Bounds on the charge gap of oxazole in the Hubbard model

The molecule is C₃H₃NO, with the SMILES c1cocn1. Its five heavy atoms, numbered in that order, have one π orbital each, and the five bonds are 1–2–3–4–5 and 1–5. The Hamiltonian is H = −t Σ hᵢⱼ + Σ εᵢnᵢ + U Σ nᵢ↑nᵢ↓, where hᵢⱼ = Σσ (c†ᵢσ cⱼσ + h.c.) hops along a bond. Here t = 1 and U = 2, so energies are in units of t. The site energy εᵢ is −3 on oxygen 3, −0.5 on nitrogen 5, and 0 elsewhere.

E(N) is the lowest energy of this finite lattice model with N π electrons and any spin. We bound Δ = E(7) + E(5) − 2E(6), the model's ionization energy less its electron affinity.

Bounds are rounded outwards (lower ones down, upper ones up). Differences and percentages come from the printed numbers.

The Hückel levels are −3.6248, −1.6132, −0.6767, 0.9472 and 1.4674, so six free electrons close a shell below a gap of 1.6239. Atom by atom, the frontier orbitals are (0.47, 0.63, −0.04, −0.53, −0.31) at −0.6767 and (0.19, −0.52, 0.31, −0.69, 0.35) at 0.9472.

energy | N = 5 | N = 6 | N = 7 | second difference
free electrons | −11.1527 | −11.8294 | −10.8822 | 1.6239
least interaction energy | 0 | 2 | 4 | 0
best determinant found (upper bounds) | −8.387 | −7.995 | −6.012 | 1.591
numerical eigenvector (upper bounds) | −8.570 | −8.290 | −6.173 | 1.837

The numerical eigenvectors have spins 1/2, 0 and 1/2. To prove Δ > 0, lower bounds on E(5) and E(7) must add up to more than 2×(−8.290) = −16.580. For each N we minimize ⟨H⟩ over moments for which ⟨A†B⟩ is a positive semidefinite matrix and ⟨A†(Σnᵢ − N)⟩ = 0, and verify the dual solution in interval arithmetic. For N = 5 and 7 every multiplet has a member with total Sᶻ = ½, so that is fixed too. Rung 0 draws A and B from 1, cᵢσ, nᵢ, nᵢ↑nᵢ↓, cᵢ↑cᵢ↓ and the spins Sᵢ, and each later rung adds a family, all together with adjoints, spin-rotated images and i ↔ j.

rung | added | most moments | seconds | E(5) ≥ | E(6) ≥ | E(7) ≥ | Δ ≥ | Δ ≤
0 | – | 145 | 0.2 | −9.722 | −9.805 | −6.883 | −0.025 | 4.867
1 | nᵢ↓cᵢ↑ on the 5 atoms | 205 | 0.2 | −8.732 | −8.397 | −6.311 | 1.537 | 2.051
2 | Sᶻᵢcⱼ↑ + S⁻ᵢcⱼ↓ on the 5 bonds | 410 | 0.7 | −8.620 | −8.324 | −6.205 | 1.755 | 1.905
3 | Sᶻᵢcₖ↑ + S⁻ᵢcₖ↓ on the 5 pairs i, k two bonds apart | 715 | 2.7 | −8.593 | −8.300 | −6.189 | 1.798 | 1.857
4 | nᵢcⱼ↑ on the 5 bonds | 1040 | 6.8 | −8.581 | −8.296 | −6.176 | 1.823 | 1.849
5 | c†ⱼ↓cᵢ↑cᵢ↓ on the 5 bonds | 1455 | 11 | −8.574 | −8.292 | −6.174 | 1.832 | 1.841

Rung 1 is the first to prove Δ > 0. By the last, six electrons are favoured over both 5 and 7 for every chemical potential between −8.290 + 8.574 = 0.284 and −6.174 + 8.290 = 2.116. From rung 2 on, the interaction provably widens the free gap of 1.6239. Rung 2 shows that the determinants' 1.591 is too low. The last brackets on the three energies are 0.004, 0.002 and 0.001 wide, which makes that on Δ 0.009 wide, or 0.49% of the trial states' |Δ|.

Rung 5 gives these bounds when it is told less about the sector.

rung 5 with | E(5) ≥ | E(6) ≥ | E(7) ≥ | Δ ≥ | Δ ≤
no condition on Sᶻ | −8.582 | −8.292 | −6.178 | 1.820 | 1.841
only ⟨Σnᵢ⟩ = N | −8.583 | −8.292 | −6.179 | 1.818 | 1.841

These are some of the last rung's uncertified moments, with the trial states' in brackets.

moment | N = 5 | N = 6 | N = 7
⟨n₁⟩ | 0.847 (0.847) | 1.060 (1.061) | 1.171 (1.171)
⟨n₂⟩ | 0.703 (0.701) | 1.022 (1.022) | 1.247 (1.247)
⟨n₃⟩ | 1.681 (1.682) | 1.757 (1.757) | 1.886 (1.886)
⟨n₄⟩ | 0.715 (0.714) | 0.974 (0.974) | 1.292 (1.292)
⟨n₅⟩ | 1.055 (1.056) | 1.187 (1.187) | 1.403 (1.403)
Σ⟨nᵢ↑nᵢ↓⟩ | 1.128 (1.133) | 1.610 (1.613) | 2.261 (2.261)